¹⁸⁷Pb in the i13/2–p3/2–f5/2–p1/2 shell model with pairing and quadrupole forces

¹⁸⁷Pb is modelled as five neutrons outside an inert ¹⁸²Pb core, in the finite basis of the orbits 0i13/2, 2p3/2, 1f5/2 and 2p1/2 at ε = 0, 0.7, 1 and 1.6 MeV. They interact only through pairing of time-reversed states, with G = 0.12 MeV (so that a J = 0 pair in one orbit gains (j + ½)G), and the force −0.012 MeV·(r₁r₂/b²)² P₂(cos θ₁₂) between distinct nucleons, for oscillator orbitals of length b. Bound the ground-state energy E, the lowest of 3,998 levels.

Bounds are rounded outwards (lower ones down, upper ones up). Gaps come from the printed numbers, and each set of other percentages is rounded to sum to 100%, counting any unlisted rest.

Some diagonal elements of the interaction V, in MeV:
i13/2–i13/2, J = 0, 2, 4, 6, 8, 10, 12: −1.01, −0.14, −0.07, 0.004, 0.07, 0.08, −0.01
i13/2–p3/2, J = 5…8: −0.07, 0.04, 0.07, −0.05
i13/2–f5/2, J = 4…9: −0.10, −0.02, 0.04, 0.07, 0.04, −0.07
p3/2–p3/2, J = 0, 2: −0.34, 0.06
p3/2–f5/2, J = 1…4: −0.07, −0.005, 0.08, −0.02
f5/2–f5/2, J = 0, 2, 4: −0.48, −0.01, 0.06
Between J = 0 pairs in i13/2, p3/2, f5/2, p1/2, V ≈ [−1.01, −0.45, −0.55, −0.32; −0.45, −0.34, −0.32, −0.31; −0.55, −0.32, −0.48, −0.36; −0.32, −0.31, −0.36, −0.12].

Average over all determinants of (i13/2)⁵. Pair counts times means of the unrounded V are 10·0.004 for i13/2–i13/2. With Σε = 0, this centroid gives E ≤ 0.04.

H is the sum over 10 pairs of V + (ε₁ + ε₂)/4, whose lowest eigenvalues are at least −1.569 (J = 0⁺), −0.137 (J = 2⁺), −0.074 (J = 4⁺) and −0.009 (J = 12⁺). So E ≥ 10·(−1.569) ≥ −15.69. By Sasaki's bound one pair state holds at most (5 − 1)/2 = 2 pairs, so filling the multiplets gives E ≥ 2·(−1.569) + 8·(−0.137) ≥ −4.24.

Minimizing ⟨H⟩ over two-body density matrices that obey necessary conditions gives a lower bound. Coupled to good angular momentum, the matrix has 67 entries. D, Q and G require ⟨O†O⟩ ≥ 0 for O = aa, a†a† and a†a, and T1 and T2 require ⟨O†O + OO†⟩ ≥ 0 for a†a†a† and a†a†a, in blocks labelled by the rank and parity of O. Where a row's optimum clearly violates a block not yet imposed, one is named.
conditions | blocks, largest size | E ≥ | gap | violated eigenvalue | time
D | 15, 6 | −15.69 | 737% | G(1⁺): −0.70 | 20 ms
DQ | 30, 6 | −15.69 | 737% | G(1⁺): −0.70 | 40 ms
DG | 35, 9 | −2.74 | 48% | T2(7/2⁺): −0.11 | 80 ms
DQG | 50, 9 | −2.74 | 48% | T2(7/2⁺): −0.11 | 0.1 s
+T1 | 80, 16 | −2.74 | 48% | T2(7/2⁺): −0.11 | 0.2 s
+T2 | 115, 50 | −2.59 | 40% | – | 1 s
From above, Hartree–Fock (0.1 s) gives −0.49 and diagonalization in the better parity sector (1,952 states, 40 ms) gives −1.84. So −2.59 ≤ E ≤ −1.84 MeV, with the lower bound from the +T2 row, whose own certificate isn't printed. Gaps to that upper bound are shares of 1.88 MeV, the trial state's gain below the centroid.

In the trial state, the DQG certificate's squares make up its gap of 0.90 MeV (G 81%, D 19%). Of its 20 G blocks, these matter most. Listed, from unrounded values, are the lowest eigenvalue at the DQ optimum, the MeV lost if the block is dropped, its squares' value in the trial state, and the main transitions in its leading square.
block | eigenvalue | loss | value | transitions
(1⁺) | −0.70 | 0.027 | 0.16 | 61% i13/2→i13/2, 24% f5/2→f5/2, 9% p3/2→p3/2
(3⁺) | −0.70 | 0.025 | 0.19 | 94% i13/2→i13/2
(5⁺) | −0.70 | 0.019 | 0.13 | 95% i13/2→i13/2, 5% f5/2→f5/2
(5⁻) | −0.58 | 0.014 | 0.07 | 64% p3/2→i13/2, 23% f5/2→i13/2, 11% i13/2→p3/2
(6⁻) | −0.58 | 0.0095 | 0.07 | 68% p1/2→i13/2, 18% f5/2→i13/2, 6% p3/2→i13/2
(7⁺) | −0.70 | 0.0093 | 0.07 | 100% i13/2→i13/2

The orbits' occupations (uncertified), and the number of pairs in the fullest J = 0 state, with I the total spin:
optimum | i13/2 | p3/2 | f5/2 | p1/2 | pairs | ⟨I²⟩
DQ | 3.28 | 0.64 | 0.82 | 0.26 | 10.00 | −508.9
DQG | 4.34 | 0.30 | 0.29 | 0.07 | 2.01 | 0.0
+T1 | 4.34 | 0.30 | 0.29 | 0.07 | 2.01 | 0.0
+T2 | 4.32 | 0.31 | 0.30 | 0.07 | 2.06 | 0.03
Hartree–Fock | 5.00 | 0 | 0 | 0 | 0.28 | 46.0
diagonalization | 4.48 | 0.25 | 0.23 | 0.05 | 1.51 | 48.8
The +T2 optimum is still no state, as an odd number of nucleons has ⟨I²⟩ ≥ 3/4.

With ⟨H⟩ ≤ −1.84 added, the last rung proves that the lowest state has, on average, 2.77 to 5.00 nucleons in i13/2, 0.00 to 1.60 in p3/2, 0.00 to 1.48 in f5/2 and 0.00 to 0.69 in p1/2.